Temple's inequality for a linear-plus-quadratic potential on the line

(a) A particle on the line has H = −d²/dx² + V with V = x²/10 − |x|/4 (ħ²/2m = 1). E₀ is its lowest energy among odd states. Enclose E₀ from the mean and variance of H in simple states, with a proved bound on the next level.
(b) As in (a), with V = x²/10 − |x|/2.

Bounds are rounded outwards (lower ones down, upper ones up), ρ is rounded down, and energy variances are rounded up. Gaps and percentages come from the rounded numbers as printed.

(a) Writing ψ = xf(|x|) makes f a radial function in 3 dimensions, with ∇²f = f″ + 2f′/x and weight x². Below, x stands for |x|.

Let E₁ be the next level in this sector. The harmonic potential V₀ = x²/16 has levels eₙ = (1/4)(4n + 3). Since
  V − V₀ + 5/12 = 3x²/80 − x/4 + 5/12 = (3/80)(x − 10/3)² ≥ 0
min–max gives E₁ ≥ 7/4 − 5/12 = 4/3.

If E₁ ≥ ρ, then (H − E₀)(H − ρ) ≥ 0, so a state of mean energy η < ρ and variance σ² gives Temple's bounds η − σ²/(ρ − η) ≤ E₀ ≤ η. Take ρ = 4/3.

For f = φ = e^(−2x/3), (H + 4/9)f = (x²/10 − x/4 + 4/(3x))φ. Averaging over the normalized φ², ⟨xⁿ⁺¹⟩/⟨xⁿ⟩ = 3(n + 3)/4, so ⟨1/x²⟩ = 8/9, ⟨1/x⟩ = 2/3, ⟨x⟩ = 9/4, ⟨x²⟩ = 27/4, ⟨x³⟩ = 405/16 and ⟨x⁴⟩ = 3645/32. Then
  (f, (H + 4/9)f) = ⟨x²/10 − x/4 + 4/(3x)⟩ = 27/40 − 9/16 + 8/9 = 721/720
  ‖(H + 4/9)f‖² = ⟨x⁴/100 − x³/20 + x²/16 + 4x/15 − 2/3 + 16/(9x²)⟩ = 729/640 − 81/64 + 27/64 + 3/5 − 2/3 + 128/81 = 93773/51840
so η = −4/9 + 721/720 = 401/720 and σ² = 93773/51840 − (721/720)² < 0.807. Thus E₀ ≥ 401/720 − 0.807/(4/3 − 401/720) > −0.483.

For f = (1 + 2x)φ with φ = e^(−x), Hf = (x³/5 − 2x²/5 − 9x/4 + 7 − 2/x)φ. Averaging over the normalized φ², ⟨xⁿ⁺¹⟩/⟨xⁿ⟩ = (n + 3)/2, so ⟨1/x²⟩ = 2, ⟨1/x⟩ = 1, ⟨x⟩ = 3/2, ⟨x²⟩ = 3, ⟨x³⟩ = 15/2, ⟨x⁴⟩ = 45/2, ⟨x⁵⟩ = 315/4 and ⟨x⁶⟩ = 315. Then
  ‖f‖² = ⟨4x² + 4x + 1⟩ = 12 + 6 + 1 = 19
  (f, Hf) = ⟨2x⁴/5 − 3x³/5 − 49x²/10 + 47x/4 + 3 − 2/x⟩ = 9 − 9/2 − 147/10 + 141/8 + 3 − 2 = 337/40
  ‖Hf‖² = ⟨x⁶/25 − 4x⁵/25 − 37x⁴/50 + 23x³/5 − 107x²/80 − 299x/10 + 58 − 28/x + 4/x²⟩ = 63/5 − 63/5 − 333/20 + 69/2 − 321/80 − 897/20 + 58 − 28 + 8 = 559/80
so η = (337/40)/19 = 337/760 and σ² = (559/80)/19 − (337/760)² < 0.172. Thus E₀ ≥ 337/760 − 0.172/(4/3 − 337/760) > 0.250.

So 0.250 ≤ E₀ ≤ 0.444, a gap of 34% of the height above the bottom of the well (0.563). Numerically (uncertified) E₀ ≈ 0.4072. On the same scale the lower bounds −0.483 and 0.250 miss it by 158% and 28%, and the upper bounds 0.557 and 0.444 by 27% and 6.5%. With the numerical E₁ ≈ 1.428 for ρ, the last state would give about 0.2687 (uncertified).

(b) The harmonic potential V₀ = x²/25 has levels eₙ = (1/5)(4n + 3). Since
  V − V₀ + 25/24 = 3x²/50 − x/2 + 25/24 = (3/50)(x − 25/6)² ≥ 0
min–max gives E₁ ≥ 7/5 − 25/24 = 43/120.

Take ρ = 7/20.

For f = φ = e^(−x/2), (H + 1/4)f = (x²/10 − x/2 + 1/x)φ. Averaging over the normalized φ², ⟨xⁿ⁺¹⟩/⟨xⁿ⟩ = n + 3, so ⟨1/x²⟩ = 1/2, ⟨1/x⟩ = 1/2, ⟨x⟩ = 3, ⟨x²⟩ = 12, ⟨x³⟩ = 60 and ⟨x⁴⟩ = 360. Then
  (f, (H + 1/4)f) = ⟨x²/10 − x/2 + 1/x⟩ = 6/5 − 3/2 + 1/2 = 1/5
  ‖(H + 1/4)f‖² = ⟨x⁴/100 − x³/10 + x²/4 + x/5 − 1 + 1/x²⟩ = 18/5 − 6 + 3 + 3/5 − 1 + 1/2 = 7/10
so η = −1/4 + 1/5 = −1/20 and σ² = 7/10 − (1/5)² = 33/50. Thus E₀ ≥ −1/20 − (33/50)/(7/20 + 1/20) = −17/10 = −1.7.

For f = (1 + x)φ with φ = e^(−3x/4), Hf = (x³/10 − 2x²/5 − 17x/16 + 39/16 − 1/(2x))φ. Averaging over the normalized φ², ⟨xⁿ⁺¹⟩/⟨xⁿ⟩ = 2(n + 3)/3, so ⟨1/x²⟩ = 9/8, ⟨1/x⟩ = 3/4, ⟨x⟩ = 2, ⟨x²⟩ = 16/3, ⟨x³⟩ = 160/9, ⟨x⁴⟩ = 640/9, ⟨x⁵⟩ = 8960/27 and ⟨x⁶⟩ = 143360/81. Then
  ‖f‖² = ⟨x² + 2x + 1⟩ = 16/3 + 4 + 1 = 31/3
  (f, Hf) = ⟨x⁴/10 − 3x³/10 − 117x²/80 + 11x/8 + 31/16 − 1/(2x)⟩ = 64/9 − 16/3 − 39/5 + 11/4 + 31/16 − 3/8 = −1231/720
  ‖Hf‖² = ⟨x⁶/100 − 2x⁵/25 − 21x⁴/400 + 107x³/80 − 1179x²/1280 − 3059x/640 + 1793/256 − 39/(16x) + 1/(4x²)⟩ = 7168/405 − 3584/135 − 56/15 + 214/9 − 393/80 − 3059/320 + 1793/256 − 117/64 + 9/32 = 45209/20736
so η = (−1231/720)/(31/3) = −1231/7440 and σ² = (45209/20736)/(31/3) − (1231/7440)² < 0.184. Thus E₀ ≥ −1231/7440 − 0.184/(7/20 + 1231/7440) > −0.523.

For f = (1 + x + 2x²/3)φ with φ = e^(−x), Hf = (x⁴/15 − 7x³/30 − 16x²/15 + 5x/2 − 1)φ. Averaging over the normalized φ², ⟨xⁿ⁺¹⟩/⟨xⁿ⟩ = (n + 3)/2, so ⟨x⟩ = 3/2, ⟨x²⟩ = 3, ⟨x³⟩ = 15/2, ⟨x⁴⟩ = 45/2, ⟨x⁵⟩ = 315/4, ⟨x⁶⟩ = 315, ⟨x⁷⟩ = 2835/2 and ⟨x⁸⟩ = 14175/2. Then
  ‖f‖² = ⟨4x⁴/9 + 4x³/3 + 7x²/3 + 2x + 1⟩ = 10 + 10 + 7 + 3 + 1 = 31
  (f, Hf) = ⟨2x⁶/45 − 4x⁵/45 − 79x⁴/90 + 11x³/30 + 23x²/30 + 3x/2 − 1⟩ = 14 − 7 − 79/4 + 11/4 + 23/10 + 9/4 − 1 = −129/20
  ‖Hf‖² = ⟨x⁸/225 − 7x⁷/225 − 79x⁶/900 + 187x⁵/225 − 73x⁴/450 − 73x³/15 + 503x²/60 − 5x + 1⟩ = 63/2 − 441/10 − 553/20 + 1309/20 − 73/20 − 73/2 + 503/20 − 15/2 + 1 = 37/10
so η = (−129/20)/31 = −129/620 and σ² = (37/10)/31 − (129/620)² < 0.0761. Thus E₀ ≥ −129/620 − 0.0761/(7/20 + 129/620) > −0.345.

So −0.345 ≤ E₀ ≤ −0.208, a gap of 36% of the height above the bottom of the well (0.379). Numerically (uncertified) E₀ ≈ −0.2460. On the same scale the lower bounds −1.700, −0.523 and −0.345 miss it by 384%, 73% and 26%, and the upper bounds −0.050, −0.165 and −0.208 by 52%, 21% and 10%. With the numerical E₁ ≈ 0.5643 for ρ, the last state would give about −0.3066 (uncertified).